Ising model on the hexagonal lattice of chains, with J₁, J₂, Y and h

The infinite hexagonal lattice of chains consists of the integer points (x, y, z), with metric R² = 3x² + 3xy + 3y² + 2z². Each site has a spin σ = ±1, and H = Σ J σᵢσⱼ + Σ Y σᵢσⱼσₖσₗ − Σ h σᵢ, counting each pair once, with couplings labelled by symmetry class. Y acts on every image of the rectangle (0,0,0), (1,0,0), (0,0,1), (1,0,1) (3 per site).

class | R² | example | pairs per site
1 | 2 | (0,0,0) to (0,0,1) | 1
2 | 3 | (0,0,0) to (1,0,0) | 3

Bound the ground-state energy per site, E₀, for (J₁, J₂, Y, h) = (3, −1, 1, 1), (3, 1, 1, 4) and (3, 1, 1, 15).

With spatial averages M = ⟨σ⟩, C = ⟨σᵢσⱼ⟩ and U = ⟨σᵢσⱼσₖσₗ⟩, the energy per site is E = J₁C₁ + 3J₂C₂ + 3YU − hM. An inequality that holds in every state of a small cluster can be averaged over all the cluster's symmetry images. That makes it a linear constraint on these moments in any configuration, periodic or not. Below, a, b, c, … are the values on a cluster's sites, in order, and brackets give the classes of their pairs. Each step adds a constraint that the last optimum violates, and minimizes E again. The steps were picked from a wider search, with the final certificate known.

For (3, −1, 1, 1), E = −M + 3C₁ − 3C₂ + 3U. Term by term, E ≥ −10 at the moments (M, C₁, C₂, U) = (1, −1, 1, −1).
On the pair a (0,0,0), b (0,0,1) [in class 1], L₁ = ⟨(1−a)(1−b)⟩ = 1 − 2M + C₁ ≥ 0. It was −2 at the last optimum; now linear programming gives E ≥ −9 at (0, −1, 1, −1).
On the rectangle a (0,0,0), b (1,0,0), c (0,0,1), d (1,0,1), add these lines, whose means follow the arrows:
  −(ab + cd) → −2C₂
  abcd → U
Over 2⁴ states the least sum is −1, so L₂ = 1 − 2C₂ + U ≥ 0. It was −2; now E ≥ −6 at (0, −1, 0, −1).
On the sites of L₂, add:
  ac + bd → 2C₁
  abcd → U
Over 2⁴ states the least sum is −1, so L₃ = 1 + 2C₁ + U ≥ 0. It was −2; now E ≥ −7/2 at (1/2, 0, 0, −1).
On a (0,0,0), b (1,0,0), c (0,1,0), d (0,0,1), e (1,0,1), add:
  −(a + b + d + e) − 2c → −6M
  2(ad + be) → 4C₁
  ac + bc − (ab + de) → 0, in class 2
  cd + ce − (ae + bd) → 0, in a further class 3, with R² = 5
  2abde → 2U
Over 2⁵ states the least sum is −4, so L₄ = 2 − 3M + 2C₁ + U ≥ 0. It was −1/2; now E ≥ −10/3 at (1/3, −1/3, 1/3, −1/3).
The certificate is E + 10/3 = (3/2)L₂ + (7/6)L₃ + (1/3)L₄, in which no term is negative. From above, a search of periodic cells suggests σ = −1 only where 2x − 2y + 3z ≡ 0, 2 mod 6 (6-site cell). Per cell 4 of 6 and 6 of 18 pairs are antiparallel, which matches the optimum, so E₀ = −10/3.
Relative to the ordering energy (a uniformly random configuration’s energy minus this one’s), 10/3, the gap went 200%, 170%, 80%, 5.0%, 0, and dropping one constraint reopens it to 90% (L₂), 70% (L₃) or 5.0% (L₄). For general couplings the multipliers are J₁ − 3J₂ − 6Y on L₁, −3J₂/2 on L₂, (4J₁ − 3J₂ − 6Y − 2h)/6 on L₃ and (6J₂ + 12Y + h − 2J₁)/3 on L₄. Varying h alone, the proof holds for 0 ≤ h ≤ 9/2.

For (3, 1, 1, 4), E = −4M + 3C₁ + 3C₂ + 3U. With L₁ to L₄, E ≥ −22/3 at (1/3, 0, −1, −1).
On (0,0,0), (1,0,0) [in class 2], L₅ = ⟨(1−a)(1−b)⟩ = 1 − 2M + C₂ ≥ 0. It was −2/3; now E ≥ −6 at (0, 0, −1, −1).
On (0,0,0), (1,0,0), (0,1,0) [all pairs in class 2], ⟨(a+b+c)²⟩ = 3 + 6C₂ ≥ 1, as the sum is odd, so L₆ = 1 + 3C₂ ≥ 0. It was −2; now E ≥ −16/3 at (1/3, 0, −1/3, −1).
On the sites of L₂, add:
  ab + cd → 2C₂
  abcd → U
Over 2⁴ states the least sum is −1, so L₇ = 1 + 2C₂ + U ≥ 0. It was −2/3; now E ≥ −13/3 at (1/3, −1/3, −1/3, −1/3).
The certificate is E + 13/3 = (1/6)L₃ + (4/3)L₄ + (3/2)L₇. Take σ = −1 only where x − y − z ≡ 0 mod 3 (3-site cell). Per cell 2 of 3 and 6 of 9 pairs are antiparallel, which matches the optimum, so E₀ = −13/3.
Relative to the ordering energy, 13/3, the gap went 69%, 38%, 23%, 0, and dropping one constraint reopens it to 7.7% (L₃), 15% (L₄) or 23% (L₇). The simpler choice of σ = −1 only where y + z ≡ 0 mod 2 (2-site cell) has moments (0, −1, −1/3, 1), so the certificate's nonzero terms are L₄ = 1 and L₇ = 4/3, and it lies (4/3)·1 + (3/2)·(4/3) = 10/3 above the lower bound.

For (3, 1, 1, 15), E = −15M + 3C₁ + 3C₂ + 3U. With L₁ to L₇, E ≥ −39/4 at (1/2, 1/4, 0, −1).
On the sites of L₂, add:
  −(ac + bd) → −2C₁
  abcd → U
Over 2⁴ states the least sum is −1, so L₈ = 1 − 2C₁ + U ≥ 0. It was −1/2; now E ≥ −48/5 at (3/5, 1/5, 1/5, −3/5).
On a (0,0,0), b (1,0,0), c (0,1,0), d (0,0,1), e (1,0,1), f (0,1,1), add:
  abde + acdf + bcef → 3U
Over 2⁶ states the least sum is −1, so L₉ = 1 + 3U ≥ 0. It was −4/5; now E ≥ −9 at (2/3, 1/3, 1/3, −1/3).
The certificate is E + 9 = 3L₁ + (3/4)L₂ + (9/2)L₅ + (3/4)L₉. Take σ = −1 only where 2x − 2y + 3z ≡ 0 mod 6 (6-site cell). Per cell 2 of 6 and 6 of 18 pairs are antiparallel, which matches the optimum, so E₀ = −9.
Relative to the ordering energy, 9, the gap went 8.3%, 6.7%, 0, and dropping one constraint reopens it to 5.6% (L₁), 22% (L₅) or 6.7% (L₉). Dropping just L₂ costs nothing. For general couplings the multipliers are J₁ on L₁, (h − 2J₁ − 6J₂)/4 on L₂, (h − 2J₁)/2 on L₅ and (2J₁ + 6J₂ + 12Y − h)/12 on L₉. Varying h alone, the proof holds for 12 ≤ h ≤ 24. Below 12 the structure is beaten by σ = −1 only where x − y − z ≡ 0 mod 3 (3-site cell), with moments (1/3, −1/3, −1/3, −1/3). Above 24 it is beaten by σ = +1 everywhere, with moments (1, 1, 1, 1).

The searches whose results were kept took 1 s.